Quantum bond vibrations in a C₁₄H₁₂²⁻ skeleton with two seven-membered rings

In a Su–Schrieffer–Heeger model without Coulomb terms, 16 π electrons in all, each of spin ½, move on 14 carbon atoms, bonded along 1–2–3–4–5–6–7–8–9–3, 4–14–13–12–11–10–5. The one-electron matrix h has −t on each of the 15 bonds, and each t is the coordinate of its own untruncated oscillator, with the potential (t − 1)²/κ and the quantum ω. In units of an unstrained bond's hopping, κ = 1 and ω = 0.05. Enclose the ground energy E, counted from the free oscillators' zero-point energy.

Bounds are rounded outwards (lower ones down, upper ones up), and both terms of a bond's energy are rounded so as to lower it. The tables' gaps come from the printed numbers.

At t = 1, det(x + h) = x(x² − x − 1)(x¹¹ + x¹⁰ − 13x⁹ − 12x⁸ + 61x⁷ + 49x⁶ − 129x⁵ − 84x⁴ + 122x³ + 60x² − 40x − 14). The occupied Hückel levels are −2.340, −1.802, −1.618, −1.321, −1.185, −0.790, 0, 0.306, which before rounding give −17.501. A Lewis structure that doubles 1–2, 3–9, 4–14, 5–6, 7–8, 10–11, at t = 2, gives E ≤ −6·3 = −18.

At any geometry the electrons' energy is at least −tr|X| + 2μ, with X = h − μ, and tr|X| ≤ tr(A + XA⁻¹X)/2 for every matrix A > 0. That is quadratic in the t's, so H lies above a set of softened harmonic oscillators. For μ = 0 and a diagonal A, each atom adds −A/2. A bond gains −ct², with c the mean of 1/A on its two atoms, and its ground energy is −c/(1 − κc) + (ω/2)(√(1 − κc) − 1).
A = 2.5, as in McClelland's bound, gives E ≥ −14·1.25 − 15(0.6667 + 0.0057) = −27.586. Better, take A = 1.9 on the one atom with one bond, 2.4 on the ten atoms with two bonds and 2.8 on the three atoms with three bonds:
one bond of type 1–2: c = 215/456, 1 − κc = 241/456, energy −0.8922 − 0.0069
seven bonds of type 2–2: c = 5/12, 1 − κc = 7/12, energy −0.7143 − 0.006
five bonds of type 2–3: c = 65/168, 1 − κc = 103/168, energy −0.6311 − 0.0055
two bonds of type 3–3: c = 5/14, 1 − κc = 9/14, energy −0.5556 − 0.005
So E ≥ −(1·1.9 + 10·2.4 + 3·2.8)/2 − 1·0.8991 − 7·0.7203 − 5·0.6366 − 2·0.5606 = −27.3954.

From above, relaxing the bonds to t = 1 + κp, with p the bond order, moves the levels to −3.58, −2.88, −2.65, −2.08, −1.95, −1.38, −7e-4, 0.34, at an elastic cost of 5.456. From the unrounded levels, that determinant gives E ≤ −22.896, and mixing in states with one phonon and one electron–hole pair gives E ≤ −22.936 (20 ms). The unrounded levels' HOMO–LUMO gap goes from 0.312 to 0.861. The tables give upper minus lower bound relative to the upper bound's gain over Hückel, here 5.435. The choice A = |X|, with μ at the Fermi level, makes the inequality exact at one geometry. At the relaxed one its diagonal is 1.80, 2.28, 2.36, 2.32, 2.33, 2.10, 2.06, 2.15, 2.04, 2.09, 2.07, 2.13, 2.07, 2.08. The first two rows are worked above, and the last bound is a separate certificate with a full matrix A.
A | E ≥ | gap
a number | −27.586 | 86%
by number of bonds | −27.3954 | 82%
|X| with every t ≈ 1.58 | no bound: the oscillators are unstable | undefined
|X| at the relaxed geometry | no bound: the oscillators are unstable | undefined
optimized (0.3 s) | −23.143 | 3.8%

The optimized A leaves frequencies of 0.05, 0.13, 0.15, 0.28, 0.38, 0.42, 0.46, 0.48, 0.56, 0.64, 0.68, 0.68, 0.72, 0.74, 0.77 times ω. Against the determinant it loses 0.247, 20% of that in the potential's minimum and 80% in zero-point energy, while the phonon admixture gains 0.040. Uncertified:
bonds | Hückel p | relaxed t | mean t in the lower bound
1–2 | 0.85 | 1.91 | 1.88
2–3 | 0.48 | 1.39 | 1.42
3–4 | 0.55 | 1.58 | 1.52
3–9 | 0.49 | 1.50 | 1.51
4–5 | 0.26 | 1.14 | 1.25
4–14 | 0.66 | 1.69 | 1.63
5–6 | 0.63 | 1.63 | 1.58
5–10 | 0.61 | 1.63 | 1.57
6–7 | 0.57 | 1.60 | 1.62
7–8 | 0.61 | 1.58 | 1.56
8–9 | 0.65 | 1.68 | 1.66
10–11 | 0.60 | 1.61 | 1.61
11–12 | 0.59 | 1.58 | 1.57
12–13 | 0.65 | 1.68 | 1.63
13–14 | 0.55 | 1.52 | 1.55

one change | range of relaxed t | E ≥, relaxed A | E ≥, optimized A | E ≤ | gap
ω = 0.03 | as above | unstable | −23.065 | −22.920 | 2.7%
ω = 0.3 | as above | unstable | −24.013 | −23.096 | 16%
ω = 0.5 | as above | unstable | −24.608 | −23.198 | 25%
ω = 1 | as above | unstable | −25.908 | −23.395 | 43%
κ = 0.1 | 1.02 to 1.09 | −18.065 | −18.064 | −18.040 | 4.5%
κ = 0.2 | 1.05 to 1.17 | −18.627 | −18.626 | −18.581 | 4.2%
κ = 0.3 | 1.06 to 1.26 | −19.189 | −19.187 | −19.122 | 4.0%
κ = 1.2 | 1.14 to 2.10 | unstable | −24.316 | −24.033 | 4.3%
κ = 1.5 | 1.14 to 2.38 | unstable | −26.120 | −25.685 | 5.3%